Ising model on the stacked kagome lattice, with J₁, J₁′, J₂ and J₄

The infinite stacked kagome lattice consists of the integer points (x, y, z) with x and y not both even, with metric R² = x² + xy + y² + z². Each site has a spin σ = ±1, and H = Σ J σᵢσⱼ, counting each pair once, with couplings labelled by symmetry class.

class | R² | example | pairs per site
1 | 1 | (1,0,0) to (0,1,0), Δz = 0 | 2
1′ | 1 | (1,0,0) to (1,0,1), Δz = ±1 | 1
2 | 2 | (0,1,0) to (1,0,1) | 4
4 | 4 | (−1,0,0) to (0,1,1), Δz = ±1 | 4

Bound the ground-state energy per site, E₀, for (J₁, J₁′, J₂, J₄) = (4, 2, 1, −1), (10, 4, 5, 1), (3, −2, −1, 1) and (4, 1, 1, 1).

With spatial averages C = ⟨σᵢσⱼ⟩, the energy per site is E = 2J₁C₁ + J₁′C₁′ + 4J₂C₂ + 4J₄C₄. An inequality that holds in every state of a small cluster can be averaged over all the cluster's symmetry images. That makes it a linear constraint on these moments in any configuration, periodic or not. Below, a, b, c, … are the values on a cluster's sites, in order, and brackets give the classes of their pairs. Each step adds a constraint that the last optimum violates, and minimizes E again. The steps were picked from a wider search, with the final certificate known.

For (4, 2, 1, −1), E = 8C₁ + 2C₁′ + 4C₂ − 4C₄. Term by term, E ≥ −18 at the moments (C₁, C₁′, C₂, C₄) = (−1, −1, −1, 1).
On the equilateral triangle a (1,0,0), b (0,1,0), c (1,1,0) [all pairs in class 1], ⟨(a+b+c)²⟩ = 3 + 6C₁ ≥ 1, as the sum is odd, so L₁ = 1 + 3C₁ ≥ 0. It was −2 at the last optimum; now linear programming gives E ≥ −38/3 at (−1/3, −1, −1, 1).
On the triangle a (1,0,0), b (0,1,0), c (1,1,1) [ab in class 1; ac, bc in 2], (a+b+c)² ≥ 1 gives L₂ = 1 + C₁ + 2C₂ ≥ 0. It was −4/3; now E ≥ −10 at (−1/3, −1, −1/3, 1).
On (1,0,0), (0,1,0), (1,0,1) [ab in 1; ac in 1′; bc in 2], (a+b+c)² ≥ 1 gives L₃ = 1 + C₁ + C₁′ + C₂ ≥ 0. It was −2/3; now E ≥ −26/3 at (−1/3, −1/3, −1/3, 1).
On the tetrahedron a (1,0,1), b (1,0,0), c (0,−1,1), d (−1,1,0) [ab in 1′; bc, cd, da in 4], one of a ≠ b, b = c, c = d, d = a must fail. Their failure rates obey (1 + C₁′)/2 + 3(1 − C₄)/2 ≥ 1, or L₄ = 2 + C₁′ − 3C₄ ≥ 0. It was −4/3; now E ≥ −62/9 at (−1/3, −1/3, −1/3, 5/9).
On a (1,0,0), b (0,1,0), c (1,1,0), d (1,0,1), e (0,1,1) [ab, ac, bc, de in 1; ad, be in 1′; ae, bd, cd, ce in 2], ⟨(a+b+c+d+e)²⟩ = 5 + 8C₁ + 4C₁′ + 8C₂ ≥ 1, so L₅ = 1 + 2C₁ + C₁′ + 2C₂ ≥ 0. It was −2/3; now E ≥ −58/9 at (−1/3, 1/3, −1/3, 7/9).
The certificate is E + 58/9 = (16/9)L₁ + (4/3)L₂ + (4/3)L₄ + (2/3)L₅, in which no term is negative. From above, a search of periodic cells suggests σ = −1 only where 2x + y + 3z ≡ 0, 1, 4 mod 6 (18-site cell). Per cell 24 of 36, 6 of 18, 48 of 72 and 8 of 72 pairs are antiparallel, which matches the optimum, so E₀ = −58/9.
Relative to the ordering energy (a uniformly random configuration’s energy minus this one’s), 58/9, the gap went 179%, 97%, 55%, 34%, 6.9%, 0, and dropping one constraint reopens it to 55% (L₁), 14% (L₂), 14% (L₄) or 6.9% (L₅). For general couplings the multipliers are (6J₁ − 3J₁′ − 6J₂ − 4J₄)/9 on L₁, (6J₂ − 3J₁′ − 4J₄)/3 on L₂, −4J₄/3 on L₄ and (3J₁′ + 4J₄)/3 on L₅. Varying J₄ alone, the proof holds for −3/2 ≤ J₄ ≤ 0. Below −3/2 the structure is beaten by σ = −1 only where x − y ≡ 0 mod 3 (9-site cell), with moments (−1/3, 1, −1/3, 1). Above 0 it is beaten by σ = −1 only where 2x − 2y + 3z ≡ 0, 1, 2 mod 6 (18-site cell), with moments (−1/3, −1, 1/3, −1).

For (10, 4, 5, 1), E = 20C₁ + 4C₁′ + 20C₂ + 4C₄. With L₁ to L₅, E ≥ −16 at (−1/3, 1/3, −1/3, −1).
On (−1,1,0), (0,1,0), (1,0,1) [ab in 1; bc in 2; ac in 4], (a+b+c)² ≥ 1 gives L₆ = 1 + C₁ + C₂ + C₄ ≥ 0. It was −2/3; now E ≥ −40/3 at (−1/3, 1/3, −1/3, −1/3).
The certificate is E + 40/3 = (4/3)L₁ + 4L₂ + 4L₅ + 4L₆. Take σ = −1 only at (0,1,0), (1,1,0), (1,1,1), with periods (2,0,0), (0,2,0), (0,0,2) (6-site cell). Per cell 8 of 12, 2 of 6, 16 of 24 and 16 of 24 pairs are antiparallel, which matches the optimum, so E₀ = −40/3.
Relative to the ordering energy, 40/3, the gap went 20%, 0, and dropping one constraint reopens it to 20% (L₁), 20% (L₂), 20% (L₅) or 20% (L₆). As C₂ = −1/3 − (1/6)L₁ + (1/2)L₂, any configuration within ε of E₀ has −1/3 − (1/8)ε ≤ C₂ ≤ −1/3 + (1/8)ε.

For (3, −2, −1, 1), E = 6C₁ − 2C₁′ − 4C₂ + 4C₄. With L₁ to L₆, E ≥ −12 at (−1/3, 1, 1, −1).
On the sites of L₂, (a+b−c)² ≥ 1 gives L₇ = 1 + C₁ − 2C₂ ≥ 0. It was −4/3; now E ≥ −28/3 at (−1/3, 1, 1/3, −1).
On the sites of L₃, (a+b−c)² ≥ 1 gives L₈ = 1 + C₁ − C₁′ − C₂ ≥ 0. It was −2/3; now E ≥ −8 at (−1/3, 1/3, 1/3, −1).
On the sites of L₄, one of a = b, b ≠ c, c ≠ d, d ≠ a must fail. Their failure rates obey (1 − C₁′)/2 + 3(1 + C₄)/2 ≥ 1, or L₉ = 2 − C₁′ + 3C₄ ≥ 0. It was −4/3; now E ≥ −56/9 at (−1/3, 1/3, 1/3, −5/9).
On the sites of L₅, ⟨(a+b+c−d−e)²⟩ = 5 + 8C₁ − 4C₁′ − 8C₂ ≥ 1, so L₁₀ = 1 + 2C₁ − C₁′ − 2C₂ ≥ 0. It was −2/3; now E ≥ −52/9 at (−1/3, −1/3, 1/3, −7/9).
The certificate is E + 52/9 = (10/9)L₁ + (4/3)L₇ + (4/3)L₉ + (2/3)L₁₀. Take σ = +1 only at (0,1,0), (1,1,0), (3,1,0), (1,2,0), (1,0,1), (1,1,1), (2,1,1), (1,3,1), with periods (0,0,2), (2,2,0), (−2,4,0) (18-site cell). Per cell 24 of 36, 12 of 18, 24 of 72 and 64 of 72 pairs are antiparallel, which matches the optimum, so E₀ = −52/9.
Relative to the ordering energy, 52/9, the gap went 108%, 62%, 38%, 7.7%, 0, and dropping one constraint reopens it to 7.0% (L₁), 15% (L₇), 15% (L₉) or 7.7% (L₁₀). The simpler choice of σ = −1 only where 2x + y + 4z ≡ 0, 1, 3, 6 mod 8 (12-site cell) has moments (−1/3, −1, 1/3, −2/3), so the certificate's nonzero terms are L₉ = 1 and L₁₀ = 2/3, and it lies (4/3)·1 + (2/3)·(2/3) = 16/9 above the lower bound.

For (4, 1, 1, 1), E = 8C₁ + C₁′ + 4C₂ + 4C₄. With L₁ to L₁₀, E ≥ −19/3 at (−1/3, −1, 1/3, −1).
The certificate is E + 19/3 = (4/3)L₁ + 2L₅ + L₉ + (1 + C₄). Take σ = −1 only where 2x − 2y + 3z ≡ 0, 1, 2 mod 6 (18-site cell). Per cell 24 of 36, 18 of 18, 24 of 72 and 72 of 72 pairs are antiparallel, which matches the optimum, so E₀ = −19/3.
Relative to the ordering energy, 19/3, dropping one constraint reopens the gap to 2.6% (L₁). Dropping just L₅ or L₉ costs nothing. For general couplings the multipliers are (2J₁ − 4J₂)/3 on L₁, 2J₂ on L₅, 2J₂ − J₁′ on L₉ and 3J₁′ − 6J₂ + 4J₄ on (1 + C₄). Varying J₂ alone, the proof holds for 1/2 ≤ J₂ ≤ 7/6.

The searches whose results were kept took 0.9 s.